Two-mode Dicke model of 20 qubits with a diamagnetic term

N = 20 qubits with Pauli matrices X, Y, Z couple to two untruncated modes through q = a + a†, q′ = b + b† and y = ΣXᵢ/√N. In units of a's quantum,
H = a†a + 4b†b + 2ΣZᵢ + 0.1q² + 0.25qy + 0.5q′y.
Enclose the ground energy E over all spin sectors, and ⟨q²⟩.

Bounds and percentage ranges are rounded outwards (lower ends down, upper ends up), and product states' energies are rounded up. Gaps and percentage errors come from the printed numbers.

With |A|² = A†A, a†a = |a − a†|²/4 + q²/4 − 1/2, so the commuting coordinates x = (q, q′, y) have the potential xᵀKx/4, with K = [1.4, 0, 0.5; 0, 4, 1; 0.5, 1, 0]. The qubits' splitting is Δ = 4. If their total spin were an oscillator (Holstein–Primakoff), the squared frequencies would be the eigenvalues of diag(1, 4, 4)(K + diag(0, 0, 4)), so z³ − 33.4z² + 283.8z − 320 = 0 and z ≈ 1.33, 12.0, 20.0. The unrounded roots estimate E as (Σ√z − 9)/2 − 40 ≈ −39.9511672. A product state with ⟨X⟩ = 0, and each mode in its best Gaussian state, gives E ≤ −39.908392. Ritz's method on 19866 permutation-symmetric states about it gives E ≤ −39.951114, a gain of C ≈ 0.0427.

From below, subtract |A|²/4 for one operator A on each mode and each qubit, as if the ground state were a Gaussian in x.
For a: A = (a − a†) + 1.166q − 0.009q′ + 0.098y. Its commutator leaves (1.166 − 1)/2 = 0.083.
For b: A = 2(b − b†) − 0.019q + 1.983q′ + 0.252y. Its commutator leaves (3.966 − 4)/2 = −0.017.
For a qubit: A = −icY + 2.002(X − y/√20) + (0.196q + 0.252q′ + 1.982y)/√20. Its own X has the weight 2.002 + (1.982 − 2.002)/20 = 2.001, so c = 4/2.001 ≈ 1.9990005 makes the commutator supply 2Z. In the sum over the group, Σ(X − y/√N)² = N − y² and its cross terms cancel, so the group costs 20(c² + 2.002²)/4 ≤ 40.020035.
Let W's rows be the linear forms in x that end each A. What is left of K is
K + diag(0, 0, 2.002²) − WᵀW = [0.001667, −0.001221, 0.002048; −0.001221, 0.004126, 0.001702; 0.002048, 0.001702, 0.006572].
That is positive semidefinite, with the nonzero pivots 0.0017, 0.0032, 8.8e-4, so E ≥ 0.083 − 0.017 − 40.020035 = −39.954035.

With more digits, and with parts of W left out:
restriction | lower bound | gap/C | time
no x in the modes' A (adiabatic) | −42.501 | 60 | 10 ms
W diagonal | −40.709 | 18 | 10 ms
no q or q′ in the qubits' A | −40.019 | 1.6 | 9 ms
no y in the modes' A | −39.986 | 0.82 | 10 ms
no restriction | −39.951133 | 4.4e-4 | 10 ms
The oscillator estimate is too low by 0.080% to 0.13% of C.

Re-optimized squares give H + 0.01q² ≥ −39.942549 and H − 0.01q² ≥ −39.959847. Subtracting E ≤ −39.951114 and dividing shows 0.8565 ≤ ⟨q²⟩ ≤ 0.8733 in the ground state, where a's vacuum has 1.

With one thing changed, and C taken afresh in each row:
change | product state's energy (⟨X⟩ = 0) | oscillator estimate | E | gap/C
mode–qubit couplings × 0.25 | −39.9083920 | −39.9109870 | [−39.9109888, −39.9109868] | 7.7e-4
× 0.5 | −39.9083920 | −39.9188322 | [−39.9188319, −39.9188292] | 2.6e-4
× 0.75 | −39.9083920 | −39.9321144 | [−39.9321053, −39.9320987] | 2.8e-4
× 1.5 | −39.90839 | −40.00893 | [−40.00872, −40.00860] | 0.0012
× 2 | −39.90839 | −40.10029 | [−40.09937, −40.09886] | 0.0027
each N × 4 | −159.9083920 | −159.9511672 | [−159.9511619, −159.9511540] | 1.8e-4
each N × 20 | −799.908392 | −799.951167 | [−799.951214, −799.951164] | 0.0012